Slicing a valley into transverse oscillators

(a) A particle in two dimensions has H = −∇² + V with V = x⁴/2 − x²/2 + 9x⁴y² (ħ²/2m = 1). E₀ is its lowest energy. Bound E₀ from below by solving for y at fixed x, and from above by a trial state.
(b) As in (a), with V = x⁴/2 − 2x² + 9x⁴y².
(c) As in (a), with V = x⁴/2 − 4x² + 9x⁴y².

Bounds are rounded outwards (lower ones down, upper ones up). Gaps and percentages come from the rounded numbers as printed.

(a) At fixed x the y oscillator has energy at least 3x². So E₀ is at least the lowest level of a particle on the line, for which now V = x⁴/2 + 5x²/2. Its ground state is even, so work on x > 0. For real W(x), integrating ‖ψ′ + Wψ‖² by parts gives H = A†A + U, with A = d/dx + W and U = V + W′ − W² (W(0) = 0 leaves no boundary term). As A†A ≥ 0, E₀ ≥ inf U, and a number lies under U if the difference can be written with no negative term.

With W = ax, U = x⁴/2 + (5/2 − a²)x² + a, and inf U is largest near a = 1.67. For W = 5x/3,
  W′ = 5/3 and W² = 25x²/9
  U = x⁴/2 − 5x²/18 + 5/3
  U − 13/8 = x⁴/2 − 5x²/18 + 1/24 = (1/2)(x² − 5/18)² + 1/324 ≥ 0
so E₀ ≥ 13/8 > 1.62.

With W = bx² + ax, U = (1/2 − b²)x⁴ − 2abx³ + (5/2 − a²)x² + 2bx + a, and inf U is largest near a = 1.67 and b = 0.108. For W = x²/6 + 5x/3,
  W′ = x/3 + 5/3 and W² = x⁴/36 + 5x³/9 + 25x²/9
  U = 17x⁴/36 − 5x³/9 − 5x²/18 + x/3 + 5/3
  U − 59/36 = 17x⁴/36 − 5x³/9 − 5x²/18 + x/3 + 1/36 = (x − 1)²(17x²/36 + 7x/18 + 1/36) ≥ 0
so E₀ ≥ 59/36 > 1.63.

Upper bound, in the plane. Under ψ², let x and y be independent Gaussians with variances α and β, and means 0. The Gaussian has ⟨H⟩ = 1/(4α) + 1/(4β) + 3α²/2 − α/2 + 27α²β, and α = 1/5 and β = 2/5 give E₀ ≤ 5/4 + 5/8 − 1/25 + 54/125 = 2267/1000 < 2.27.

So 1.63 ≤ E₀ ≤ 2.27, a gap of 30% of the zero-point energy (2.13). Numerically (uncertified) E₀ ≈ 2.001. On the same scale the lower bounds 1.62 and 1.63 miss it by 18% and 17%, and the upper by 13%. The problem on the line has its level near 1.708, so slicing causes 79% of the best lower bound's miss.

(b) At fixed x the y oscillator has energy at least 3x². So E₀ is at least the lowest level of a particle on the line, for which now V = x⁴/2 + x².

With W = ax, U = x⁴/2 + (1 − a²)x² + a, and inf U is largest near a = 1.19. For W = 5x/4,
  W′ = 5/4 and W² = 25x²/16
  U = x⁴/2 − 9x²/16 + 5/4
  U − 13/12 = x⁴/2 − 9x²/16 + 1/6 = (1/2)(x² − 9/16)² + 13/1536 ≥ 0
so E₀ ≥ 13/12 > 1.08.

With W = bx² + ax, U = (1/2 − b²)x⁴ − 2abx³ + (1 − a²)x² + 2bx + a, and inf U is largest near a = 1.18 and b = 0.164. For W = x²/6 + 7x/6,
  W′ = x/3 + 7/6 and W² = x⁴/36 + 7x³/18 + 49x²/36
  U = 17x⁴/36 − 7x³/18 − 13x²/36 + x/3 + 7/6
  U − 7/6 = 17x⁴/36 − 7x³/18 − 13x²/36 + x/3 = (17/36)x²(x − 1)² + (5/9)x(x − 3/4)² + x/48 ≥ 0
so E₀ ≥ 7/6 > 1.16.

Upper bound, in the plane. The Gaussian has ⟨H⟩ = 1/(4α) + 1/(4β) + 3α²/2 − 2α + 27α²β, and α = 1/4 and β = 1/2 give E₀ ≤ 1 + 1/2 − 13/32 + 27/32 = 31/16 < 1.94.

So 1.16 ≤ E₀ ≤ 1.94, a gap of 22% of the zero-point energy (3.55). Numerically (uncertified) E₀ ≈ 1.554. On the same scale the lower bounds 1.08 and 1.16 miss it by 13% and 11%, and the upper by 11%. The problem on the line has its level near 1.242, so slicing causes 79% of the best lower bound's miss.

(c) At fixed x the y oscillator has energy at least 3x². So E₀ is at least the lowest level of a particle on the line, for which now V = x⁴/2 − x².

With W = ax², U = (1/2 − a²)x⁴ − x² + 2ax, and inf U is largest near a = 0.640. For W = x²/2,
  W′ = x and W² = x⁴/4
  U = x⁴/4 − x² + x
  U = x(x − 1)²(x/4 + 7/16) + (1/16)x(x − 3)² ≥ 0
so E₀ ≥ 0.

With W = bx² + ax, U = (1/2 − b²)x⁴ − 2abx³ − (a² + 1)x² + 2bx + a, and inf U is largest near a = 0.145 and b = 0.444. For W = 2x²/5 + x/5,
  W′ = 4x/5 + 1/5 and W² = 4x⁴/25 + 4x³/25 + x²/25
  U = 17x⁴/50 − 4x³/25 − 26x²/25 + 4x/5 + 1/5
  U − 1/15 = 17x⁴/50 − 4x³/25 − 26x²/25 + 4x/5 + 2/15 = (x − 5/4)²(17x²/50 + 69x/100 + 23/800) + (1/8)(x − 33/40)² + 1/300 ≥ 0
so E₀ ≥ 1/15 > 0.06.

Upper bound, in the plane. The Gaussian has ⟨H⟩ = 1/(4α) + 1/(4β) + 3α²/2 − 4α + 27α²β, and α = 1/3 and β = 1/3 give E₀ ≤ 3/4 + 3/4 − 7/6 + 1 = 4/3 < 1.34.

So 0.06 ≤ E₀ ≤ 1.34, a gap of 15% of the zero-point energy (8.63). Numerically (uncertified) E₀ ≈ 0.625. On the same scale the lower bounds 0.00 and 0.06 miss it by 7.2% and 6.5%, and the upper by 8.3%. The problem on the line has its level near 0.294, so slicing causes 59% of the best lower bound's miss.